³⁷Cl in the d3/2–f7/2 shell model with a contact force, spin 5/2

³⁷Cl is modelled as one proton and four neutrons outside an inert ³²S core, in the finite basis of the orbits 0d3/2 and 0f7/2 at ε = 0 and 2.9 MeV. They interact only through the contact force −C b³ δ(r₁ − r₂), for oscillator orbitals of length b, with C = 120 MeV for pairs of isospin 0 and 80 MeV for isospin 1. Bound E, the lowest of the 76 levels with spin I = 5/2 and either parity.

Bounds are rounded outwards (lower ones down, upper ones up). Gaps come from the printed numbers.

Diagonal elements of the interaction V, in MeV:
d3/2–d3/2, J = 0…3: −2.67, −2.40, −0.53, −2.40
d3/2–f7/2, J = 2…5: −5.39, −1.80, −1.20, −2.29 (T = 0) and 0, −0.40, 0, −1.27 (T = 1)
f7/2–f7/2, J = 0…7: −3.89, −3.06, −0.93, −1.44, −0.45, −1.37, −0.23, −2.38
Between J = 0 pairs in d3/2, f7/2, V ≈ [−2.67, −2.96; −2.96, −3.89].

Average over all determinants of protons (d3/2)¹, neutrons (d3/2)⁴. Pair counts times means of the unrounded V, isospin 0 then 1, are 2.5·(−2.400) + 7.5·(−0.889) for d3/2–d3/2. With Σε = 0, this centroid, taken without regard to spin, is −12.67.

H is the sum over 10 pairs of V + (ε₁ + ε₂)/4, whose lowest eigenvalues, with their (J, T), are at least −5.520 (0⁺, 1), −4.663 (2⁻, 0), −4.209 (1⁺, 0) and −2.610 (3⁺, 0). So E ≥ 10·(−5.520) ≥ −55.20. By Sasaki's bound one pair state holds at most (5 − 1)/2 = 2 pairs, so filling the multiplets gives E ≥ 6·(−5.520) + 4·(−4.663) ≥ −51.78.

Minimizing ⟨H⟩ over two-body density matrices that obey necessary conditions gives a lower bound. Coupled to good angular momentum, the matrix has 24 entries, with ⟨I²⟩ = 35/4 (which fixes the spin only on average) and ⟨T²⟩ ≥ 15/4. D, Q and G require ⟨O†O⟩ ≥ 0 for O = aa, a†a† and a†a, and T1 and T2 require ⟨O†O + OO†⟩ ≥ 0 for a†a†a† and a†a†a, in blocks labelled by the rank, parity and isospin of O. Where a row's optimum clearly violates a block not yet imposed, one is named. The last row gives up isospin averaging, to fix exactly Z = 1 valence proton.
conditions | blocks, largest size | E ≥ | gap | violated eigenvalue | time
D | 16, 2 | −40.48 | 462% | G(1⁺, 0): −1.0 | 20 ms
DQ | 32, 2 | −40.48 | 462% | G(1⁺, 0): −1.0 | 20 ms
DG | 40, 2 | −20.07 | 138% | T2(3/2⁺, 1/2): −0.057 | 20 ms
DQG | 56, 2 | −20.07 | 138% | T2(3/2⁺, 1/2): −0.057 | 30 ms
+T1 | 89, 7 | −20.07 | 138% | T2(3/2⁺, 1/2): −0.057 | 60 ms
+T2 | 128, 20 | −18.82 | 118% | – | 0.2 s
+sharp Z | 142, 40 | −16.29 | 78% | – | 0.9 s
From above, diagonalization in the better parity sector (243 states, 40 ms) gives −11.37. So −16.29 ≤ E ≤ −11.37 MeV, with the lower bound from the +sharp Z row, whose own certificate isn't printed. Gaps to that upper bound are shares of 6.30 MeV, the depth of V's lowest eigenvalue.

In the trial state, the DQG certificate's squares make up its gap of 8.70 MeV (G 76%, D 24%). Of its 24 G blocks, these matter most. Listed, from unrounded values, are the lowest eigenvalue at the DQ optimum, the MeV lost if the block is dropped, its squares' value in the trial state, and the main transitions in its leading square.
block | eigenvalue | loss | value | transitions
(2⁻, 0) | −0.34 | 3.2 | 1.49 | 88% f7/2→d3/2, 12% d3/2→f7/2
(1⁺, 0) | −1.04 | 2.1 | 2.07 | 82% d3/2→d3/2, 18% f7/2→f7/2
(3⁺, 0) | −1.04 | 1.3 | 1.45 | 78% f7/2→f7/2, 22% d3/2→d3/2
(4⁻, 0) | −0.33 | 0.52 | 0.79 | 91% f7/2→d3/2, 9% d3/2→f7/2
(5⁺, 0) | −0.08 | 0.12 | 0.64 | 100% f7/2→f7/2
(3⁻, 0) | −0.33 | 0.0088 | 0.14 | 87% f7/2→d3/2, 13% d3/2→f7/2

The orbits' occupations (uncertified), and the number of pairs in the fullest J = 0 isotriplet:
optimum | d3/2 | f7/2 | pairs
DQ | 2.81 | 2.19 | 7.37
DQG | 3.57 | 1.43 | 2.00
+T1 | 3.57 | 1.43 | 2.00
+T2 | 3.53 | 1.47 | 1.90
diagonalization | 3.69 | 1.31 | 0.82

The lowest level of each of these spins, with the same H, has these two lower bounds and upper bound:
I | DQG | +T2, proton number fixed exactly | E ≤
1/2 | −20.59 | −16.79 | −9.74
3/2 | −20.40 | −16.63 | −16.00
5/2 | −20.07 | −16.29 | −11.37
7/2 | −19.59 | −15.75 | −13.21
9/2 | −18.93 | −15.02 | −10.96
11/2 | −18.07 | −14.06 | −10.96
13/2 | −16.96 | −12.81 | −9.94
These figures can't order I = 1/2 or 5/2 against I = 3/2. Above the I = 3/2 level, I = 7/2 lies at 0.25 to 3.42, I = 9/2 lies at 0.98 to 5.67 and I = 11/2 lies at 1.94 to 5.67 MeV, and I = 13/2 lies above it too. A mixture of the I = 3/2 and 13/2 trial states has the same ⟨I²⟩ as I = 5/2 and an energy of at most −15.32, so no further positivity condition could lift that spin's bound above that energy.